CH₃⁸⁺ as an irregular planar cluster: a two-sided bound from Temple's inequality, with the next level bounded by Sturmians

An electron moves around these fixed nuclei, with positions (x, y, z) in bohr:
  1: charge 6 at (0, 0, 0)
  2: charge 1 at (−0.04, −0.44, 0)
  3: charge 1 at (0.42, −0.48, 0)
  4: charge 1 at (0.58, −0.12, 0)
E is the ground-state energy. In atomic units, without the constant repulsion between the nuclei, H = −∇²/2 + V, where V is the sum over the nuclei of −(charge)/(distance from the nucleus). Write Δ for ∇².
A variational calculation with many Gaussians gives E ≈ −23.582 (computed). It guides the search, but the proof does not rely on it. The task is to bound E from both sides, without a basis set. Proved bounds are rounded outwards at each step, and the window comes from the printed bounds.

Let E₁ be the next level among states that are even in z, as the lowest one is. On these states (H − E)(H − E₁) ≥ 0, as no level lies between. For a trial state with mean ⟨H⟩ < E₁ and variance σ² = ⟨H²⟩ − ⟨H⟩², that gives
  ⟨H⟩ − σ²/(E₁ − ⟨H⟩) ≤ E ≤ ⟨H⟩ (Temple's inequality).
E₁ may be replaced by a proved lower bound that is still above ⟨H⟩, but not by a variational estimate, which is too high. So first bound E₁ from below.

Let T = (k² − ∇²)/2. By the Birman–Schwinger principle, H has as many levels below −k²/2 as −kT⁻¹V has eigenvalues above k. For one nucleus of charge Z, that operator's eigenvalues are Z/n, and its eigenfunctions are the Sturmians of shell n, which are hydrogen-like orbitals that all have the exponent k. Keep the shells n ≤ N on each nucleus, and raise its other eigenvalues to Z/(N + 1). In the inner product ⟨f|T|g⟩, that gives
  −kT⁻¹V ≤ C + F,
where the number C is the sum of Z/(N + 1) over the nuclei, and F is the sum of Z(1/n − 1/(N + 1)) times the projection on each shell that is kept. F has finite rank, so its eigenvalues are those of a small matrix of the Sturmians' overlaps. These are polynomials times exponentials, such as (1 + kR) exp(−kR) for two 1s Sturmians a distance R apart. If C plus F's second largest eigenvalue on these states is at most k, then E₁ ≥ −k²/2. Here are the smallest such k, rounded up, as shells are added:
  N | size of the matrix | C | k | F's two largest eigenvalues | −k²/2, rounded down
  1 | 4 | 4.500 | 5.2 | 3.106, 0.697 | −13.6
  2 | 16 | 3.000 | 4.73 | 4.385, 1.722 | −11.2
One more step, not shown, raises the bound by less than 5% of its distance from the computed E, so it is not kept. At k = 4.73, the condition was verified in interval arithmetic, which proves E₁ ≥ −11.2.

Terms that are alike share a coefficient, and are written as sums:
  Σ is over all the nuclei
  Σ_K is over the pair (3, 4), 0.39 apart
  Σ_L is over the pair (1, 2), 0.44 apart
  Σ_M is over the pair (2, 3), 0.46 apart
  Σ_N is over the pair (1, 4), 0.59 apart
  Σ_O is over the pair (1, 3), 0.64 apart
  Σ_U is over the triple (1, 3, 4)
Inside a sum, a, b and d are the electron's distances from the first, second and third nucleus. So |∇a| = 1 and Δa = 2/a, and c = ∇a·∇b is the cosine of the angle between the directions to the two nuclei. Also r² = x² + y² + z².

Now take ψ = P, with P a combination of Slater-like functions, so that Hψ = VP − ΔP/2. The variance is the mean square of Hψ/ψ − ⟨H⟩, the deviation of the local energy. The tables of regions show where that is large, but do not steer the search. Each round scans a fixed list of functions, with exponents and constants sized from the variational calculation, skipping any that are nearly combinations of those in use. Of the candidates that do not raise ⟨H⟩ too far, it keeps the one that gives the least σ². The others shown are sampled afterwards, favouring a low σ² or ⟨H⟩ but leaving out near-ties with the one kept. These rounds are only computed, and the last state is then treated rigorously.

Using the computed E, draw an exponent at random near 0.9√(−2E), and round it. Start with equal orbitals on all the nuclei, P = Σ(exp(−6.2a)).
Then ⟨H⟩ ≈ −13.95 and σ² ≈ 470. Temple's correction is about 470/2.8 ≈ 170.

Round 1. The variance comes from these regions:
  region | probability | share of σ² | mean deviation there
  within 0.1 of nucleus 1 | 2% | 2% | −20
  within 0.1 of nucleus 2 | 3% | 26% | 49
  within 0.1 of nucleus 3 | 3% | 27% | 49
  within 0.1 of nucleus 4 | 2% | 27% | 50
  in between | 86% | 18% | −4
  over 0.5 from every nucleus | 4% | under 0.5% | −7
Some of the candidates have these Laplacians:
  f = Σ_N(exp(−6.2a)/(0.5 + b)), Δf = Σ_N((−12.4/(a(0.5 + b)) + 38.44/(0.5 + b) − 2/(b(0.5 + b)²) + 12.4c/(0.5 + b)² + 2/(0.5 + b)³) exp(−6.2a)).
  f = Σ_K(exp(−10a − 10b)), Δf = Σ_K((−20/a − 20/b + 200 + 200c) exp(−10a − 10b)).
  f = Σ_O(exp(−6.2a)/(0.2 + b)), Δf = Σ_O((−12.4/(a(0.2 + b)) + 38.44/(0.2 + b) − 2/(b(0.2 + b)²) + 12.4c/(0.2 + b)² + 2/(0.2 + b)³) exp(−6.2a)).
With the coefficients that minimize σ² for each of the 90 candidates, the results include:
  function | its coefficient | ⟨H⟩ | σ²
  Σ_N(exp(−6.2a)/(0.5 + b)) | 77 | −23.28 | 11.9
  Σ_K(exp(−10a − 10b)) | −17 | −14.91 | 368
  Σ_O(exp(−6.2a)/(0.2 + b)) | 79 | −23.15 | 21.2
Keep Σ_N(exp(−6.2a)/(0.5 + b)). Rounded, P = Σ(exp(−6.2a)) + 80 Σ_N(exp(−6.2a)/(0.5 + b)).
Then ⟨H⟩ ≈ −23.28 and σ² ≈ 12. Temple's correction is about 12/12 ≈ 1.0.

Round 2. The variance comes from these regions:
  region | probability | share of σ² | mean deviation there
  within 0.1 of nucleus 1 | 13% | 22% | 2.3
  within 0.1 of nucleus 2 | under 0.5% | 1% | −6
  within 0.1 of nucleus 4 | under 0.5% | 6% | 19
  over 0.5 from every nucleus | 2% | 1% | −2.0
  elsewhere | 85% | 70% | −0.3
Some of the candidates have these Laplacians:
  f = Σ_N(b exp(−6.2a)), Δf = Σ_N((2/b − 12.4b/a + 38.44b − 12.4c) exp(−6.2a)).
  f = Σ_N(exp(−6.2a − 3.1b)), Δf = Σ_N((−12.4/a − 6.2/b + 9.61(5 + 4c)) exp(−6.2a − 3.1b)).
  f = Σ_O(b exp(−6.2a)), Δf = Σ_O((2/b − 12.4b/a + 38.44b − 12.4c) exp(−6.2a)).
  f = Σ_L(b² exp(−6.2a)), Δf = Σ_L((6 − 12.4b²/a + 38.44b² − 24.8bc) exp(−6.2a)).
  f = x² exp(−10√(0.1 + r²)), Δf = (2 + 100r²x²/(0.1 + r²) + 10r²x²/((0.1 + r²)√(0.1 + r²)) − 70x²/√(0.1 + r²)) exp(−10√(0.1 + r²)).
  f = Σ_M((b − a) exp(−6.2b)), Δf = Σ_M((−2/a + 2/b − 12.4(b − a)/b + 12.4(c − 1) + 38.44(b − a)) exp(−6.2b)).
With the coefficients that minimize σ² for each of the 89 candidates, the results include:
  function | its coefficient | ⟨H⟩ | σ²
  Σ_N(b exp(−6.2a)) | 52 | −23.50 | 3.09
  Σ_N(exp(−6.2a − 3.1b)) | −130 | −23.51 | 3.31
  Σ_O(b exp(−6.2a)) | 40 | −23.40 | 6.09
  Σ_L(b² exp(−6.2a)) | 18 | −23.28 | 11.1
  x² exp(−10√(0.1 + r²)) | no gain (meaning under about 1%)
  Σ_M((b − a) exp(−6.2b)) | no gain
Keep Σ_N(b exp(−6.2a)). Rounded, P = Σ(exp(−6.2a)) + 80 Σ_N(exp(−6.2a)/(0.5 + b)) + 50 Σ_N(b exp(−6.2a)).
Then ⟨H⟩ ≈ −23.50 and σ² ≈ 3.1. Temple's correction is about 3.1/12 ≈ 0.26.

Round 3. The variance comes from these regions:
  region | probability | share of σ² | mean deviation there
  within 0.1 of nucleus 1 | 13% | 34% | 1.8
  within 0.1 of nucleus 2 | under 0.5% | 3% | −8
  within 0.1 of nucleus 3 | under 0.5% | 1% | 3
  within 0.1 of nucleus 4 | under 0.5% | 8% | 14
  in between | 84% | 51% | −0.3
  over 0.5 from every nucleus | 3% | 3% | 1.3
Some of the candidates have these Laplacians:
  f = Σ_L(exp(−3.1a − 3.1b)), Δf = Σ_L((−6.2/a − 6.2/b + 19.22(1 + c)) exp(−3.1a − 3.1b)).
  f = Σ_N(exp(−3.1a − 6.2b)), Δf = Σ_N((−6.2/a − 12.4/b + 9.61(5 + 4c)) exp(−3.1a − 6.2b)).
  f = Σ_N(exp(−6.2b)/(0.5 + a)), Δf = Σ_N((−12.4/(b(0.5 + a)) + 38.44/(0.5 + a) − 2/(a(0.5 + a)²) + 12.4c/(0.5 + a)² + 2/(0.5 + a)³) exp(−6.2b)).
  f = exp(−6.2√(0.05 + r²)), Δf = (38.44r²/(0.05 + r²) + 6.2r²/((0.05 + r²)√(0.05 + r²)) − 18.6/√(0.05 + r²)) exp(−6.2√(0.05 + r²)).
With the coefficients that minimize σ² for each of the 88 candidates, the results include:
  function | its coefficient | ⟨H⟩ | σ²
  Σ_L(exp(−3.1a − 3.1b)) | 400 | −23.554 | 0.920
  Σ_N(exp(−3.1a − 6.2b)) | −6.3 | −23.509 | 2.83
  Σ_N(exp(−6.2b)/(0.5 + a)) | −1.2 | −23.510 | 2.81
  exp(−6.2√(0.05 + r²)) | 13 | −23.508 | 1.92
Keep Σ_L(exp(−3.1a − 3.1b)). Rounded, P = Σ(exp(−6.2a)) + 1700 Σ_N(exp(−6.2a)/(0.5 + b)) + 1000 Σ_N(b exp(−6.2a)) + 400 Σ_L(exp(−3.1a − 3.1b)).
Then ⟨H⟩ ≈ −23.556 and σ² ≈ 0.93. Temple's correction is about 0.93/12 ≈ 0.078.

Round 4. The variance comes from these regions:
  region | probability | share of σ² | mean deviation there
  within 0.1 of nucleus 1 | 12% | 9% | 0.1
  within 0.1 of nucleus 2 | under 0.5% | 9% | 4
  within 0.1 of nucleus 3 | under 0.5% | 5% | −14
  within 0.1 of nucleus 4 | under 0.5% | 3% | 4
  in between | 84% | 63% | −0.1
  over 0.5 from every nucleus | 4% | 11% | 1.4
Some of the candidates have these Laplacians:
  f = Σ_N((a − b) exp(−6.2a)), Δf = Σ_N((2/a − 12.4(a − b)/a − 2/b + 12.4(c − 1) + 38.44(a − b)) exp(−6.2a)).
  f = Σ_O(exp(−3.1a − 3.1b)), Δf = Σ_O((−6.2/a − 6.2/b + 19.22(1 + c)) exp(−3.1a − 3.1b)).
  f = Σ_O(b² exp(−6.2a)), Δf = Σ_O((6 − 12.4b²/a + 38.44b² − 24.8bc) exp(−6.2a)).
  f = Σ_L(exp(−6.2b)/(0.2 + a)), Δf = Σ_L((−12.4/(b(0.2 + a)) + 38.44/(0.2 + a) − 2/(a(0.2 + a)²) + 12.4c/(0.2 + a)² + 2/(0.2 + a)³) exp(−6.2b)).
With the coefficients that minimize σ² for each of the 87 candidates, the results include:
  function | its coefficient | ⟨H⟩ | σ²
  Σ_N((a − b) exp(−6.2a)) | 38 | −23.552 | 0.886
  Σ_N(exp(−6.2a − 3.1b)) | −330 | −23.564 | 0.621
  Σ_O(exp(−3.1a − 3.1b)) | −48 | −23.563 | 0.572
  Σ_O(b² exp(−6.2a)) | −91 | −23.562 | 0.727
  Σ_L(exp(−6.2b)/(0.2 + a)) | −3.2 | −23.557 | 0.757
  Σ_U(abd exp(−2.1a − 2.1b − 2.1d)) | no gain
Keep Σ_O(exp(−3.1a − 3.1b)). Rounded, P = Σ(exp(−6.2a)) − 300 Σ_N(exp(−6.2a)/(0.5 + b)) − 200 Σ_N(b exp(−6.2a)) − 60 Σ_L(exp(−3.1a − 3.1b)) − 50 Σ_O(exp(−3.1a − 3.1b)).
Then ⟨H⟩ ≈ −23.562 and σ² ≈ 0.57. Temple's correction is about 0.57/12 ≈ 0.048.
In one more round, the best candidate needs very large coefficients, so stop here.

For the last state kept, integration with interval arithmetic on boxes, with separate bounds at the nuclei and far away, gives −23.5661 ≤ ⟨H⟩ ≤ −23.5588 and σ² ≤ 0.581. Temple's correction is at most 0.581/12.3 ≤ 0.0473, which proves −23.6134 ≤ E ≤ −23.5588, a window of 0.055.